A ground-state mean from energy bounds: the XYZ model on an open chain of three sites

Each site has a spin ½ with Pauli matrices X, Y, Z, and a string is a product of these. Enclose ⟨O⟩ in any ground state, for
  (a) H = X₁X₂ + X₂X₃ + Y₁Y₂ + Y₂Y₃ + 4Z₁Z₂ + 4Z₂Z₃
    O = −Z₁Z₂
  (b) H = −3X₁X₂ − 3X₂X₃ − 4Y₁Y₂ − 4Y₂Y₃ + Z₁Z₂ + Z₂Z₃
    O = Y₁Y₂ + Y₂Y₃
  (c) H = X₁X₂ + X₂X₃ + 4Y₁Y₂ + 4Y₂Y₃ + 4Z₁Z₂ + 4Z₂Z₃
    O = −X₁X₂ − X₂X₃

Bounds are rounded outwards (lower ones down, upper ones up). Percentages come from the rounded numbers as printed.

(a) For an upper bound, take the state (unnormalized, with Z = 1 on ↑):
  |↑↓↓⟩ − 4|↓↑↓⟩ + |↓↓↑⟩ on sites 1, 2 and 3, with ⟨X₁X₂⟩ = ⟨Y₁Y₂⟩ = ⟨X₂X₃⟩ = ⟨Y₂Y₃⟩ = −4/9, ⟨Z₁Z₂⟩ = ⟨Z₂Z₃⟩ = −8/9
This gives ⟨H⟩ = −4/9 − 4/9 − 4/9 − 4/9 + 4·(−8/9) + 4·(−8/9) = −80/9 ≤ −8.8888.

If K = H + λO has ⟨K⟩ ≥ L in every state, then in a ground state λ⟨O⟩ is at least L minus the trial energy.

For λ = 1, K = X₁X₂ + X₂X₃ + Y₁Y₂ + Y₂Y₃ + 3Z₁Z₂ + 4Z₂Z₃. On any set of mutually anticommuting strings P, Σ⟨P⟩² ≤ 1, because the operator Σ⟨P⟩P has the mean Σ⟨P⟩² and squares to that same number. These inequalities can be added with weights. The weighted sets
  4 × {X₂X₃, Z₁Z₂}
  5 × {X₁X₂, Z₂Z₃}
  5 × {Y₁Y₂, Z₂Z₃}
  4 × {Y₂Y₃, Z₁Z₂}
add up to 5⟨X₁X₂⟩² + 4⟨X₂X₃⟩² + 5⟨Y₁Y₂⟩² + 4⟨Y₂Y₃⟩² + 8⟨Z₁Z₂⟩² + 10⟨Z₂Z₃⟩² ≤ 18. By Cauchy–Schwarz, with each squared coupling divided by its coefficient in that sum,
  ⟨K⟩² ≤ 18·(1/5 + 1/4 + 1/5 + 1/4 + 9/8 + 16/10) = 261/4,
so ⟨O⟩ ≥ (−√(261/4) + 80/9) ≥ 0.811.

For λ = −3, K = X₁X₂ + X₂X₃ + Y₁Y₂ + Y₂Y₃ + 7Z₁Z₂ + 4Z₂Z₃. The weighted sets
  5 × {X₂X₃, Z₁Z₂}
  3 × {X₁X₂, Z₂Z₃}
  3 × {Y₁Y₂, Z₂Z₃}
  5 × {Y₂Y₃, Z₁Z₂}
add up to 3⟨X₁X₂⟩² + 5⟨X₂X₃⟩² + 3⟨Y₁Y₂⟩² + 5⟨Y₂Y₃⟩² + 10⟨Z₁Z₂⟩² + 6⟨Z₂Z₃⟩² ≤ 16. By Cauchy–Schwarz,
  ⟨K⟩² ≤ 16·(1/3 + 1/5 + 1/3 + 1/5 + 49/10 + 16/6) = 2072/15,
so ⟨O⟩ ≤ (√(2072/15) − 80/9)/3 ≤ 0.955.

Hence 0.811 ≤ ⟨O⟩ ≤ 0.955, which is 7.2% of [−1, 1]. Numerically (uncertified) ⟨O⟩ ≈ 0.908.

(b) For an upper bound, take the state:
  4|↑↑↓⟩ + 6|↑↓↑⟩ − 2|↑↓↓⟩ + 4|↓↑↑⟩ − 3|↓↑↓⟩ − 2|↓↓↑⟩ − |↓↓↓⟩ on sites 1, 2 and 3, with ⟨X₁X₂⟩ = ⟨X₂X₃⟩ = 26/43, ⟨Y₁Y₂⟩ = ⟨Y₂Y₃⟩ = 34/43, ⟨Z₁Z₂⟩ = ⟨Z₂Z₃⟩ = −22/43
This gives ⟨H⟩ = −3·(26/43) − 3·(26/43) − 4·(34/43) − 4·(34/43) − 22/43 − 22/43 = −472/43 ≤ −10.9767.

For λ = 3, K = −3X₁X₂ − 3X₂X₃ − Y₁Y₂ − Y₂Y₃ + Z₁Z₂ + Z₂Z₃. The weighted sets
  1 × {X₂X₃, Z₁Z₂}
  1 × {X₂X₃, Y₁Y₂}
  1 × {X₁X₂, Z₂Z₃}
  1 × {X₁X₂, Y₂Y₃}
add up to 2⟨X₁X₂⟩² + 2⟨X₂X₃⟩² + ⟨Y₁Y₂⟩² + ⟨Y₂Y₃⟩² + ⟨Z₁Z₂⟩² + ⟨Z₂Z₃⟩² ≤ 4. By Cauchy–Schwarz,
  ⟨K⟩² ≤ 4·(9/2 + 9/2 + 1 + 1 + 1 + 1) = 52,
so ⟨O⟩ ≥ (−√52 + 10.9767)/3 ≥ 1.255.

For λ = −3, K = −3X₁X₂ − 3X₂X₃ − 7Y₁Y₂ − 7Y₂Y₃ + Z₁Z₂ + Z₂Z₃. The weighted sets
  3 × {X₂X₃, Y₁Y₂}
  1 × {Y₁Y₂, Z₂Z₃}
  3 × {X₁X₂, Y₂Y₃}
  1 × {Y₂Y₃, Z₁Z₂}
add up to 3⟨X₁X₂⟩² + 3⟨X₂X₃⟩² + 4⟨Y₁Y₂⟩² + 4⟨Y₂Y₃⟩² + ⟨Z₁Z₂⟩² + ⟨Z₂Z₃⟩² ≤ 8. By Cauchy–Schwarz,
  ⟨K⟩² ≤ 8·(9/3 + 9/3 + 49/4 + 49/4 + 1 + 1) = 260,
so ⟨O⟩ ≤ (√260 − 10.9767)/3 ≤ 1.716.

Hence 1.255 ≤ ⟨O⟩ ≤ 1.716, which is 12% of [−2, 2]. Numerically ⟨O⟩ ≈ 1.539.

(c) For an upper bound, take the state:
  |↑↑↑⟩ + 3|↑↓↓⟩ − 7|↓↑↓⟩ + 3|↓↓↑⟩ on sites 1, 2 and 3, with ⟨X₁X₂⟩ = ⟨X₂X₃⟩ = −9/17, ⟨Y₁Y₂⟩ = ⟨Z₁Z₂⟩ = ⟨Y₂Y₃⟩ = ⟨Z₂Z₃⟩ = −12/17
This gives ⟨H⟩ = −9/17 − 9/17 + 4·(−12/17) + 4·(−12/17) + 4·(−12/17) + 4·(−12/17) = −210/17 ≤ −12.3529.

For λ = 1, K = 4Y₁Y₂ + 4Y₂Y₃ + 4Z₁Z₂ + 4Z₂Z₃. The weighted sets
  1 × {Y₁Y₂, Z₂Z₃}
  1 × {Y₂Y₃, Z₁Z₂}
add up to ⟨Y₁Y₂⟩² + ⟨Y₂Y₃⟩² + ⟨Z₁Z₂⟩² + ⟨Z₂Z₃⟩² ≤ 2. By Cauchy–Schwarz,
  ⟨K⟩² ≤ 2·(16 + 16 + 16 + 16) = 128,
so ⟨O⟩ ≥ (−√128 + 12.3529) ≥ 1.039.

For λ = −4, K = 5X₁X₂ + 5X₂X₃ + 4Y₁Y₂ + 4Y₂Y₃ + 4Z₁Z₂ + 4Z₂Z₃. The weighted sets
  4 × {X₂X₃, Z₁Z₂}
  1 × {X₂X₃, Y₁Y₂}
  1 × {X₁X₂, Z₂Z₃}
  3 × {Y₁Y₂, Z₂Z₃}
  4 × {X₁X₂, Y₂Y₃}
add up to 5⟨X₁X₂⟩² + 5⟨X₂X₃⟩² + 4⟨Y₁Y₂⟩² + 4⟨Y₂Y₃⟩² + 4⟨Z₁Z₂⟩² + 4⟨Z₂Z₃⟩² ≤ 13. By Cauchy–Schwarz,
  ⟨K⟩² ≤ 13·(25/5 + 25/5 + 16/4 + 16/4 + 16/4 + 16/4) = 338,
so ⟨O⟩ ≤ (√338 − 12.3529)/4 ≤ 1.508.

Hence 1.039 ≤ ⟨O⟩ ≤ 1.508, which is 12% of [−2, 2]. Numerically ⟨O⟩ ≈ 1.088.